Bosons with three-body repulsion on the chain at filling 1

Each site of the infinite chain holds any number of bosons, n = b†b. A site has 2 neighbours.
H = −Σ_⟨ij⟩ K_ij + Σ u_i, with K_ij = b_i†b_j + h.c. and u = (4/3)n(n − 1)(n − 2).
Bound e, the lowest energy per site at mean density ⟨n⟩ = 1.

Bounds and percentage ranges are rounded outwards (lower ends down, upper ends up). Gaps and other percentages come from the printed numbers.

Anderson's bound writes H as a sum of overlapping cluster Hamiltonians h, each at least its lowest level. A chemical potential handles the density: replacing u by v = u + n shifts e by 1. Each h conserves N = Σ n, so small N can be diagonalized (levels at or near the minimum are rounded down, to certified floors). For the tail of large N, h is bounded by a sum of one-site floors, since ±K_ij ≤ n_i + n_j.
A bond has h = −K₁₂ + ½(v₁ + v₂). On |1, 1⟩, |2, 0⟩ (symmetrized) it is [1, −2; −2, 1]. For N = 0…4 the lowest levels are 0, −0.5, −1.0001, −0.964, −0.057. For whole n the floor is (2/3)n³ − 2n² + (5/6)n ≥ 3n − 7 on each end, so h ≥ 3N − 14, which is at least 1 from N = 5 on. So e ≥ −1 − 1.0001 ≥ −2.001.

For the star of bonds around a site, let h be 0.57u + 0.69n at the centre, plus the mean of 0.43u + 0.7n − K over its 2 neighbours. For N = 0…6 the lowest levels are 0, −0.207, −0.415, −0.4758, −0.366, 0.02, 0.869. For whole n the floor is 0.76n³ − 2.28n² + 1.21n ≥ 2n − 4.62 on the centre and (43/150)n³ − 0.86n² + (127/300)n ≥ 2n − 4.73 on each of 2 tips, so h ≥ 2N − 14.08, which is at least −0.08 from N = 7 on. The stars add up to H with u replaced by u + 1.39n, so e ≥ −1.39 − 0.4758 ≥ −1.866.

Trial states bound e from above. The best Gutzwiller product of one-site states that was found has probabilities P(0), P(1), … ≈ 0.279, 0.458, 0.248, 0.015, <0.001, … with |⟨b⟩| = 0.94. From its unrounded amplitudes, on-site energy 0.1283 and hopping −1.7811 give e ≤ −1.652. Products of clusters of 2 sites, holding 1/2 of the bonds, give −1.686. Matrix-product states of bond dimension 2, 4, 8 and 12 give −1.744, −1.754, −1.756 and −1.756.

In the table, a cluster's bonds first have equal weights within a class, each with its share of its ends. Then each u, n and bond gets its own weight. The chemical potential is optimized for every entry. Sectors up to the listed N are certified one by one, on symmetric states, which hold the lowest level by Perron–Frobenius. Gaps from the reweighted bounds to −1.756 are relative to T = 1.84, the size of the hopping energy in the matrix-product state.
clusters | sites | N ≤ | states in the largest sector | e ≥ (equal) | e ≥ (reweighted) | gap | seconds
bonds | 2 | 24 | 13 | −2.001 | −2.001 | 13% | 0.06
stars | 3 | 8 | 25 | −1.867 | −1.866 | 6.0% | 0.09
4 consecutive sites | 4 | 10 | 146 | −1.829 | −1.820 | 3.5% | 0.2
5 consecutive sites | 5 | 13 | 1204 | −1.810 | −1.798 | 2.3% | 0.6
6 consecutive sites | 6 | 15 | 7752 | −1.798 | −1.785 | 1.6% | 2
7 consecutive sites | 7 | 17 | 50556 | −1.791 | −1.778 | 1.2% | 34

Once averaged over the lattice's symmetries, a state has the same ⟨n⟩, ⟨u⟩ and ⟨K⟩ throughout each class, and reweighting exploits that. The optimum of the equally weighted 7 consecutive sites has these uncertified averages:
part | averages | its best share of the class's u or K
α: 2 sites of degree 1 | ⟨n⟩ = 1.00, ⟨u⟩ = 0.055 | 0.04
β: 2 sites of degree 2 | ⟨n⟩ = 1.02, ⟨u⟩ = 0.082 | 0.22
γ: 2 sites of degree 2 | ⟨n⟩ = 0.99, ⟨u⟩ = 0.082 | 0.46
δ: 1 site of degree 2 | ⟨n⟩ = 0.99, ⟨u⟩ = 0.080 | 0.28
2 bonds α–β | ⟨K⟩ = 1.93 | 0.11
2 bonds β–γ | ⟨K⟩ = 1.85 | 0.35
2 bonds γ–δ | ⟨K⟩ = 1.83 | 0.54
After reweighting, ⟨u⟩ = 0.082 on sites and ⟨K⟩ = 1.86 on bonds. Leaving the weights of n, of u or of the bonds unoptimized gives −1.786, −1.786 or −1.790. With all weights free, also making equivalent sites agree on every P(n) up to n = 4 adds nothing visible. At the reweighted optimum (−1.778) the 7-site cluster has N = 7, and P(n) ≈ 0.262, 0.487, 0.241, 0.010, <0.001, … on a site of degree 2, against 0.265, 0.481, 0.243, 0.011, <0.001, … in the matrix-product state. Thus −1.778 ≤ e ≤ −1.756, and the Gutzwiller bound is too high by 5.6% to 6.9% of T.

With the hopping scaled by s, using reweighted 6 consecutive sites:
s | e ≥ | Gutzwiller e ≤ | its largest |⟨b⟩|
1/4 | −0.426 | −0.380 | 0.89
1/2 | −0.868 | −0.786 | 0.91
3/4 | −1.323 | −1.212 | 0.93
5/4 | −2.254 | −2.102 | 0.95
3/2 | −2.728 | −2.559 | 0.96
2 | −3.685 | −3.489 | 0.97
As e is concave in s, the true hopping energy at s = 1 is at least (−3.685 + 1.756)/1 = −1.929 and at most (−1.756 + 0.868)/0.5 = −1.776.